Rydberg blockade on a ring of 40, at detuning Δ = 0

40 atoms are numbered around a ring, and first and second neighbours are blockaded. No such pair may be doubly excited. In units of half the Rabi frequency, H = −Σ σˣᵢ − Δk on the allowed configurations, where k counts excited atoms and Δ = 0. Bound the lowest energy E₀.

Bounds, including those on Hψ/ψ, ⟨k⟩ and the cliques' levels, are rounded outwards (lower ones down, upper ones up). Widths come from the printed bounds.

Keeping the blockade only inside the cliques {1,39,40}, {2,3,4}, {5,6,7}, {8,9,10}, {11,12,13}, {14,15,16}, {17,18,19}, {20,21,22}, {23,24,25}, {26,27,28}, {29,30,31}, {32,33,34}, {35,36,37}, {38} enlarges the space, which can only lower the energy. Each clique is then a superatom whose drive grows as √size, with lowest level −√3 > −1.733 and −√1 = −1, so E₀ ≥ −13×1.733 − 1 = −23.529. Keeping it inside the larger parts {1…20} and {21…40}, with 2745 and 2745 states, certified diagonalization gives E₀ ≥ −9.796 − 9.796 = −19.592.

Off-diagonal elements are ≤ 0, so E₀ ≥ min Hψ/ψ for any ψ > 0 (Barta). The N(k) configurations with k excitations leave at most F(k) atoms free to be excited. Take ψ = 0.57ᵏ. Then Hψ/ψ (last column) is lowest for an excited set that leaves the most free:
k | N | F | −k/0.57 − 0.57F ≥
0 | 1 | 40 | −22.8
1 | 40 | 35 | −21.71
2 | 700 | 32 | −21.75
3 | 7040 | 29 | −21.8
4 | 44,950 | 26 | −21.84
5 | 190,008 | 23 | −21.89
6 | 538,200 | 20 | −21.93
7 | 1,012,000 | 17 | −21.98
8 | 1,225,785 | 14 | −22.02
9 | 904,400 | 11 | −22.06
10 | 369,512 | 8 | −22.11
11 | 70,720 | 5 | −22.15
12 | 4550 | 2 | −22.2
13 | 40 | 0 | −22.81
So this ψ gives E₀ ≥ −22.81. From above, ψ = 0.5ᵏ weights the rows by N×0.25ᵏ, mostly k = 1 (1.3%), k = 2 (5.9%), k = 3 (14.8%), k = 4 (23.7%), k = 5 (25.0%), k = 6 (17.7%), k = 7 (8.3%) and k = 8 (2.5%). The unrounded weights give ⟨k⟩ ≥ 4.669, so E₀ ≤ −(2/0.5)⟨k⟩ ≤ −18.67.

Now let ψ be any function of k. Barta gives E₀ ≥ −21.94 if every ratio r(k) = ψ(k+1)/ψ(k) has F(k)r(k) ≤ 21.94 − k/r(k−1). Rounding each down:
  r(0) = 21.94/40 → 0.5485
  r(1) = (21.94 − 1/0.5485)/35 → 0.57476
  r(2) = (21.94 − 2/0.57476)/32 → 0.57688
  r(3) = (21.94 − 3/0.57688)/29 → 0.57722
  r(4) = (21.94 − 4/0.57722)/26 → 0.57731
  r(5) = (21.94 − 5/0.57731)/23 → 0.57735
  r(6) = (21.94 − 6/0.57735)/20 → 0.57738
  r(7) = (21.94 − 7/0.57738)/17 → 0.57742
  r(8) = (21.94 − 8/0.57742)/14 → 0.57751
  r(9) = (21.94 − 9/0.57751)/11 → 0.5778
  r(10) = (21.94 − 10/0.5778)/8 → 0.57912
  r(11) = (21.94 − 11/0.57912)/5 → 0.58913
  r(12) = (21.94 − 12/0.58913)/2 → 0.78549
and finally 21.94 − 13/0.78549 ≈ 5.4 ≥ 0. This is a tridiagonal eigenproblem with squared off-diagonals (k+1)F(k) = 40, 70, 96, 116, 130, 138, 140, 136, 126, 110, 88, 60, 26. Rayleigh's upper bound replaces F(k) by its mean (k+1)N(k+1)/N(k), giving 40, 70.0, 90.5, 102, 106, 102, 92.1, 77.5, 59.8, 40.9, 23.2, 9.26, 1.49.

Barta's and Rayleigh's bounds, each optimized separately, with parameters counted after symmetry and widths relative to the 18.68 that driving provably gains:
  ψ(k), from the two tridiagonal eigenvalues (13 parameters): [−21.94, −18.68], 17%
The larger parts do better from below, and narrow that to [−19.592, −18.68], 4.9%.

Elsewhere ψ(k) gives [−8.27, −8.02] at Δ = −4, [−38.02, −31.17] at Δ = 2 and [−261.32, −260.07] at Δ = 20. For large Δ the ends approach −13Δ − 26/Δ and −13Δ − 1.49/Δ.